Local-energy lower bounds in the singlet M = 0⁺ sector of charges −1, −1, +2 with masses 1, 1, ∞ in a plane

Particles 1, 2 and 3 have charges −1, −1, +2 and masses 1, 1, ∞, and move in a continuous plane, with 1/r potentials. The first two are identical, with spin ½. With ħ = 1,
H = p₁²/2 + p₂²/2 − 2/r₁ − 2/r₂ + 1/r₁₂,
where r₁ and r₂ are measured from particle 3.
The singlet M = 0⁺ sector has angular momentum 0, even parity under reflection and symmetry in the positions of 1 and 2. Its continuum starts at E∞ = −8, the 1s energy of the pair (1, 3). Bound the bottom E₁ of its spectrum from below without knowing any higher level, with gaps relative to the binding energy B = E∞ − E₁.

Bounds and the final range are rounded outwards (lower ends down, upper ends up). Gaps come from the printed numbers.

Barta's inequality. Take φ = exp(−S), which needn't be normalizable. Writing ψ = φf gives ⟨H⟩ = ∫ |φ|² Σᵢ|∇ᵢf|²/(2mᵢ) + ⟨Hφ/φ⟩, so E₁ is at least the infimum of the local energy Hφ/φ = V + Σᵢ(ΔᵢS − |∇ᵢS|²)/(2mᵢ). The poles of the potential V cancel if S's slope in each distance is exactly that pair's reduced mass times its attraction, divided by ½ (in a plane), here 1 × 2/0.5 and −0.5 × 1/0.5. That gives S₀ = 4r₁ + 4r₂ − r₁₂ and, with θᵢ the angle at particle i,
Hφ/φ = −17 + 4 cos θ₁ + 4 cos θ₂.
This is least on a straight line, since a stationary triangle would need all three cosines' coefficients to share a strict sign. With particle 1, 2 or 3 in the middle it is −17, −17 or −9, so E₁ ≥ −17. Dropping the repulsion gives −16, which is better. From above, 145 Hylleraas terms give E₁ ≤ −11.8998, which sets the scale B ≈ 3.900.

Cubic corrections. Take S = S₀ + P/(ℓ² + r₁² + r₂²) with ℓ = 0.6, where the cubic P leaves those slopes unchanged wherever two particles meet. Hφ/φ is concave in P, so the best P solves a convex problem. Its terms were dropped one at a time, always the one least missed on a sample of triangles. The table admits them in the reverse order, and gives the best bound so far:
term added | E₁ ≥ | gap/B
r₁₂² | −17 | 1.3
(r₁ + r₂)(r₁r₂ − r₁₂²) | −15.55 | 0.94
(r₁³ + r₂³) | −14.09 | 0.56
r₁₂³ | −14.09 | 0.56
[r₁r₂(r₁ + r₂ − r₁₂) + r₁₂(r₁² + r₂²)/2] | −13.69 | 0.46
(r₁² + r₂²) | −13.64 | 0.45
With all the terms, ℓ = 0.05 gives −14.93, ℓ = 0.1 gives −14.51, ℓ = 0.3 gives −13.86 and ℓ = 2 gives −14.28.

Certificates. Clearing denominators turns Hφ/φ − E into a polynomial of degree 11, and its Bernstein coefficients are checked to be nonnegative on boxes of size and shape that cover all triangles, however large. With P's coefficients rounded, which can cost a little,
P = 0.28r₁₂² − 0.37(r₁ + r₂)(r₁r₂ − r₁₂²) proves E₁ ≥ −15.57;
P = 0.35r₁₂² − 0.58(r₁³ + r₂³) − 0.19(r₁ + r₂)(r₁r₂ − r₁₂²) proves E₁ ≥ −14.13;
P = 0.35r₁₂² − 1.2(r₁³ + r₂³) − 0.52r₁₂³ − 0.73(r₁ + r₂)(r₁r₂ − r₁₂²) + [r₁r₂(r₁ + r₂ − r₁₂) + r₁₂(r₁² + r₂²)/2] proves E₁ ≥ −13.74. On a few triangles, the local energy of S₀ compares as follows with that for the last P, whose three parts use the unrounded slopes:
r₁, r₂, r₁₂ | Hφ/φ for S₀ | S's three slopes | V | terms linear in S | quadratic term | Hφ/φ
0.2, 0.4, 0.4 | −12.5 | 3.93, 3.35, −0.284 | −12.5 | 12.2 | −12.3 | −12.6
0.2, 0.4, 0.6 | −9.0 | 4.01, 3.47, −0.279 | −13.3 | 12.5 | −12.1 | −12.9
0.2, 1, 0.8 | −17.0 | 4.12, 2.68, −0.0834 | −10.75 | 11.54 | −12.21 | −11.42
0.4, 0.6, 0.8 | −10.8 | 3.78, 3.17, −0.148 | −7.1 | 5.4 | −11.4 | −13.1
0.8, 1, 0.2 | −17.0 | 3.74, 3.22, −0.688 | 0.5 | 0.8 | −13.0 | −11.7
1.2, 1.6, 2 | −11.4 | 3.69, 3.06, −0.217 | −2.42 | 1.47 | −10.52 | −11.47

What holds the cubic bound down at ℓ = 0.6. The dual optimum (uncertified) is a distribution over the triangles where Hφ/φ is least, here with r₁ ≤ r₂. Each row merges nearby triangles and shows the heaviest:
weight | r₁, r₂, r₁₂
45% | 0.378, 0.378, 0.670
25% | 0.137, 0.137, ≈ 0 (flat)
19% | infinitely large, as 0.03 : 1.00 : 0.97 (flat)
11% | ≈ 0, 0.276, 0.276 (flat)
< 1% | all others

Higher degrees. Take S = S₀ + P/(ℓ² + r₁² + r₂²)ⁿ, with P of degree 2n + 1 and ℓ from a coarse scan:
n | coefficients | ℓ | E₁ ≥ | gap/B | seconds
1 | 6 | 0.6 | −13.64 | 0.45 | 0.5
2 | 23 | 0.4 | −12.265 | 0.094 | 3
3 | 55 | 0.3 | −11.9901 | 0.023 | 10
4 | 106 | 0.2 | −11.9333 | 0.0086 | 50
So −11.9333 ≤ E₁ ≤ −11.8998. The binding energy lies between 3.8998 and 3.9333.